A moment bootstrap for the Hubbard model on the square lattice at n = 1

Spin-½ electrons move on an infinite two-dimensional lattice. The bond vectors, in the lattice basis, are (1,0), (0,1). Each site has four bonds.

  H = −Σ_bonds t T_ij + Σ_sites (U/2) q_i²,

with T_ij = Σ_σ (c†_iσ c_jσ + h.c.) and q_i = n_i − 1. Here t = 1 and U = 1. There is n = 1 electron per site, and e is the ground-state energy per site. Which families of operators raise the lower bound on e most?

Bounds on e are rounded outwards (lower ones down, upper ones up). Gaps and percentages come from the rounded bounds.

For any operators O_a, the matrix ⟨O_a† O_b⟩ is positive semidefinite. The expectation values (moments) of a ground state averaged over the symmetries of H, particle–hole included, obey this. So the least energy of all symmetric moments that do, and that have the given density, is a lower bound, which a sum of squares certifies. Sites are named by position, so 10 is the site at (1,0). The equation of motion
  [c↑(11), H] = −[c↑(01) + c↑(10) + c↑(12) + c↑(21)] + (n↓(11) − ½) c↑(11)
suggests which O to try.

Positive density matrices on single bonds, kept throughout, give e ≥ −3.7579. At that optimum the amplitudes g = ⟨c†_i↑ c_j↑⟩ around a site have Σg² = 4 × 0.499² ≈ 0.996, above Pauli's limit ⟨n↑⟩(1 − ⟨n↑⟩) = 0.500 × 0.500 ≈ 0.250. Operators are taken from windows: those of radius 0 to 2, counted in bonds, around the sites 00 01 02 10 11 hold 5, 14 and 27 sites. Taking as O every c_i and c†_i in the largest window gives −1.6832. That optimum has Σg² = 4 × 0.2134² ≈ 0.182. The site is empty, spin up, spin down or doubly occupied with probabilities 0.024, 0.476, 0.476 and 0.024, for which Cauchy–Schwarz allows 0.476(√0.024 + √0.024)² ≈ 0.046, so no state has these moments. Adding b_iσ = (2n_i,−σ − 1)c_iσ gives −1.4832. With windows of radius 0, 1 and 2 this bound is −1.8292, −1.5493 and −1.4832.

Upper bounds come from trial states. Uncorrelated sites, filled at random so as to minimize just the on-site terms, have energy 0. A Hartree–Fock state in a doubled cell (local spins up to 0.03, hardly any net spin) gives e ≤ −1.3714. Separate strips holding 7/8 of the bonds, in matrix-product states of bond dimension 50, give e ≤ −1.2109. A gap is the distance from a lower bound to −1.3714, relative to the energy 1.3714 gained over the uncorrelated sites.

Each round now tries every remaining family and keeps the best. One-site operators fill the window of radius 2, and the others that of radius 1, which has 19 bonds. Here a pair i, j is a bond; l is two bonds from i; S is the spin. Adjoints and all spin components are included. The 4-site ρ is the density matrix of the sites 00 01 10 11. A ground state also has ⟨[H, O]⟩ = 0, which is tried for number-conserving O of low degree whose equation needs no new moments. Each entry is the rise of the rounded lower bound, in percent of the distance 0.1118 from −1.4832 to the upper bound, and 0 stands for anything under 0.05.
family | new moments at first | round 1 | round 2 | round 3 | round 4 | round 5 | round 6
{n_i, n_i², S_i, c†_i c_j} | 139 | 0 | 0 | 0 | 0 | 0 | 0
{c_i c_i, c_i c_j} | 53 | 0 | 0 | 0 | 0 | 0 | 0
q_i c_j | 67 | 1.3 | 0.3 | 0.2 | kept | kept | kept
S_i c_j | 92 | 3.8 | kept | kept | kept | kept | kept
c†_i c_j c_j | 67 | 0.4 | 0.1 | 0.1 | 0.4 | kept | kept
S_i S_j | 51 | 0 | 0 | 0 | 0 | 0 | 0
S_i b_j | 92 | 1.6 | 0.7 | kept | kept | kept | kept
c_i c_l | 86 | 0 | 0 | 0 | 0 | 0 | 0
4-site ρ | 96 | 0 | 0.1 | 0.2 | 0.2 | 0.1 | 0.3
⟨[H, O]⟩ = 0 | 0 | no equations | no equations | no equations | no equations | 2.0 | kept
Once c†_i c_j c_j is in, the gain from ⟨[H, O]⟩ = 0 grows from 0% to 2.0%.

In the ladder each row adds to those above it. The last columns are some uncertified means at one optimum. Sums and limits use their unrounded values.
added | moments | largest matrix | seconds for this solve alone | lower bound | gap | q_i² | T_ij | S_i·S_j | Σg² | its Cauchy–Schwarz limit
bonds only | 7 | 4 | <0.1 | −3.7579 | 174% | 0.469 | 1.996 | −0.398 | 0.996 | 0.249
c_i | 15 | 27 | <0.1 | −1.6832 | 23% | 0.048 | 0.854 | −0.714 | 0.182 | 0.046
b_i | 32 | 54 | <0.1 | −1.4832 | 8.2% | 0.398 | 0.841 | −0.252 | 0.177 | 0.240
S_i c_j | 124 | 92 | 0.1 | −1.4790 | 7.8% | 0.416 | 0.844 | −0.088 | 0.178 | 0.243
S_i b_j | 287 | 130 | 0.5 | −1.4782 | 7.8% | 0.419 | 0.844 | −0.089 | 0.178 | 0.243
q_i c_j | 428 | 168 | 1 | −1.4780 | 7.8% | 0.420 | 0.844 | −0.089 | 0.178 | 0.244
c†_i c_j c_j | 606 | 206 | 2 | −1.4776 | 7.7% | 0.420 | 0.844 | −0.088 | 0.178 | 0.244
⟨[H, O]⟩ = 0 | 606 | 206 | 3 | −1.4754 | 7.6% | 0.436 | 0.847 | −0.084 | 0.179 | 0.246
4-site ρ | 675 | 206 | 2 | −1.4751 | 7.6% | 0.437 | 0.847 | −0.083 | 0.179 | 0.246
all the others at once | 1050 | 206 | 3 | −1.4751 | 7.6% | 0.437 | 0.847 | −0.083 | 0.179 | 0.246
A spin with four neighbours has Σ_j S_i·S_j ≥ −1.5. In the row 'b_i', a site holds a spin with probability 0.602, which allows −0.903, yet the sum is −1.009. The later rows respect this to 0.01.

From the bound −1.4751 after round 6, leaving out c_i costs 0.2841; b_i costs 0.0593; S_i c_j costs 0.0043; c†_i c_j c_j costs 0.0027; q_i c_j costs 0.0026; ⟨[H, O]⟩ = 0 costs 0.0024; S_i b_j costs 0.0004; 4-site ρ costs 0.0003.

The gap 0.1037 of the best bound splits among the terms of H by the difference of their uncertified means:
term | coefficient per site | mean in the bound | in the best trial state | part of the gap
q_i² | 0.5 | 0.4374 | 0.4976 | 0.030
T_ij | −2 | 0.8469 | 0.8101 | 0.074

Result: −1.4751 ≤ e ≤ −1.3714, a gap of 7.6%.